Nine strictly correlated electrons in a dome-shaped dot

In the continuous plane, nine electrons have a density ρ ∝ (1 − r²/4)³ for r < 2. Pairs at distance d repel with w = 1/d. V is the least mean repulsion of any plan, a joint distribution of the 9 positions with density ρ.

Bounds on V are rounded outwards (lower ones down, upper ones up), and percentages come from the printed numbers unless stated otherwise.

A first bound uses only ∫r²ρ = 9·0.8 = 7.2. As Σ_{i<j} d² = 9Σ|r_i|² − |Σr_i|², the mean d² of the 36 pairs is at most (1/4)·7.2 = 1.8, and since w is falling and convex in d², V is at least 36 times w at that d²: V ≥ 26.8.

Upper bounds. The mean number N(r) within r is 1, 2, … at r = 0.341, 0.494, 0.621, 0.739, 0.857, 0.980, 1.12, 1.30. Cut ρ into 1800 thin annuli of equal weight, deal them into 200 equally likely configurations, optimize each one's angles and rotate it at random. Placing electrons at N(r) = t, 1 + t, 2 + t, … for 0 < t < 1 gives V ≤ 33.8160, the zigzag t, 2 − t, 2 + t, 4 − t, 4 + t, … gives 33.6870, and annealing the deal gives 33.6517 (4 s).

Lower bounds. Suppose w ≥ g = u(r) + u(r′) + Σ_{l≤L} K_l(r, r′) cos lθ at all radii and mutual angles θ, where each kernel K_l is positive semidefinite. Summed over all pairs and self-pairs, its term is a sum of squared multipole moments, which average at least those of ρ (zero for l > 0). So V ≥ 8∫ρu + ½∬ρρK₀ − ½Σ∫ρK_l(r, r). A semidefinite program finds g in 18 radial splines, and interval arithmetic checks it everywhere, lowering it slightly where needed. Gaps to the best plan are relative to its repulsion:
L | unknowns | V ≥ | gap | time | g at r = r′ = 0.8
0 | 171 | 24.7052 | 27% | 5 s | 0.625
1 | 342 | 30.9304 | 8.1% | 6 s | 0.877 + 0.353 cos θ
2 | 513 | 32.8690 | 2.3% | 6 s | 1.020 + 0.553 cos θ + 0.158 cos 2θ
3 | 684 | 33.4901 | 0.48% | 8 s | 1.109 + 0.687 cos θ + 0.257 cos 2θ + 0.075 cos 3θ
4 | 855 | 33.6195 | 0.096% | 9 s | 1.155 + 0.756 cos θ + 0.312 cos 2θ + 0.114 cos 3θ + 0.028 cos 4θ
6 | 1197 | 33.6271 | 0.073% | 11 s | 1.169 + 0.778 cos θ + 0.329 cos 2θ + 0.127 cos 3θ + 0.037 cos 4θ + 0.005 cos 5θ
8 | 1539 | 33.6282 | 0.070% | 16 s | 1.169 + 0.778 cos θ + 0.328 cos 2θ + 0.128 cos 3θ + 0.038 cos 4θ + 0.005 cos 5θ + 0.001 cos 6θ + 0.001 cos 8θ
Terms of g under 0.0005 in size are left out.

So 33.6282 ≤ V ≤ 33.6517. What follows is uncertified. In the best plan, multipole fluctuations account for 5% of the unrounded gap (l = 0), 21% (l = 1), 4% (l = 2), 6% (l = 3), 2% (l = 4), 3% (l = 5) and 2% (l = 6). The rest is any other l, w − g on the plan's pairs, and discretization.

The bound's derivative approximates the Kantorovich potential v = δV/δρ; a trap −v would balance the repulsion. The last three columns are averages over the best plan, for an electron at r and for the count within r:
r | N(r) | ρ | v − v(1.6) | r² × outward force | distance to nearest neighbour | count's variance
0.15 | 0.20 | 2.8 | 6.20 | 0.03 | 0.63 | 0.16
0.26 | 0.59 | 2.7 | 5.96 | 0.18 | 0.63 | 0.24
0.42 | 1.49 | 2.5 | 5.42 | 0.69 | 0.64 | 0.33
0.54 | 2.35 | 2.3 | 4.90 | 1.35 | 0.67 | 0.59
0.65 | 3.24 | 2.0 | 4.34 | 2.37 | 0.62 | 0.25
0.75 | 4.09 | 1.8 | 3.78 | 3.20 | 0.66 | 0.46
0.85 | 4.94 | 1.6 | 3.22 | 4.04 | 0.70 | 0.11
0.95 | 5.76 | 1.3 | 2.68 | 4.83 | 0.78 | 0.36
1.1 | 6.87 | 0.97 | 1.91 | 5.81 | 0.79 | 0.26
1.2 | 7.49 | 0.75 | 1.45 | 6.36 | 0.82 | 0.25
1.4 | 8.39 | 0.38 | 0.653 | 7.10 | 0.94 | 0.38
1.6 | 8.85 | 0.13 | 0 | 7.51 | 1.1 | 0.13

How closely the rounded series for g follow w at r = r′ = 0.8 (rounded and not yet lowered, they can slightly exceed it):
θ | w | L = 1 | L = 2 | L = 4 | L = 8
15° | 4.788 | 1.218 | 1.691 | 2.250 | 2.315
30° | 2.415 | 1.183 | 1.578 | 1.952 | 1.982
45° | 1.633 | 1.127 | 1.411 | 1.581 | 1.588
60° | 1.250 | 1.054 | 1.218 | 1.249 | 1.250
75° | 1.027 | 0.968 | 1.026 | 1.014 | 1.019
90° | 0.884 | 0.877 | 0.862 | 0.871 | 0.879
105° | 0.788 | 0.786 | 0.740 | 0.784 | 0.788
120° | 0.722 | 0.701 | 0.665 | 0.721 | 0.723
150° | 0.647 | 0.571 | 0.620 | 0.642 | 0.643
180° | 0.625 | 0.524 | 0.625 | 0.625 | 0.626

Each program's dual is a relaxed pair distribution. In any plan 9 + 2⟨Σ_{i<j} cos lθ⟩ is a mean square, but these distributions need to keep it nonnegative only for l ≤ L:
l | L = 1 | L = 2 | L = 4 | L = 8 | plan
1 | 0.4 | 0.1 | 0.1 | 0.1 | 0.1
2 | −57 | 1.8 | 0.4 | 0.3 | 0.2
3 | 32 | −46 | 5 | 5 | 5
4 | 62 | 38 | 1.7 | 1.5 | 1.2
5 | −24 | 9 | −11 | 0.6 | 0.4
6 | −27 | 42 | 48 | 37 | 38

Some of the plan's configurations, as radii and angles from the outermost, with their repulsion before rounding:
1.3 at 0°, 1.3 at 164°, 1.1 at 82°, 0.95 at 262°, 0.67 at 318°, 0.65 at 206°, 0.57 at 37°, 0.56 at 126°, 0.11 at 267°: repulsion 33.7
1.4 at 0°, 1.2 at 150°, 1.0 at 76°, 0.97 at 254°, 0.75 at 313°, 0.68 at 198°, 0.54 at 26°, 0.48 at 119°, 0.18 at 266°: repulsion 33.7
1.4 at 0°, 1.2 at 140°, 1.0 at 248°, 0.97 at 70°, 0.78 at 308°, 0.71 at 192°, 0.51 at 17°, 0.43 at 116°, 0.24 at 258°: repulsion 33.7
1.8 at 0°, 1.1 at 130°, 1.0 at 239°, 0.90 at 64°, 0.86 at 302°, 0.68 at 184°, 0.59 at 5°, 0.34 at 105°, 0.28 at 262°: repulsion 33.2
1.3 at 0°, 1.2 at 127°, 1.1 at 241°, 0.88 at 63°, 0.82 at 302°, 0.77 at 183°, 0.45 at 6°, 0.38 at 116°, 0.32 at 247°: repulsion 33.9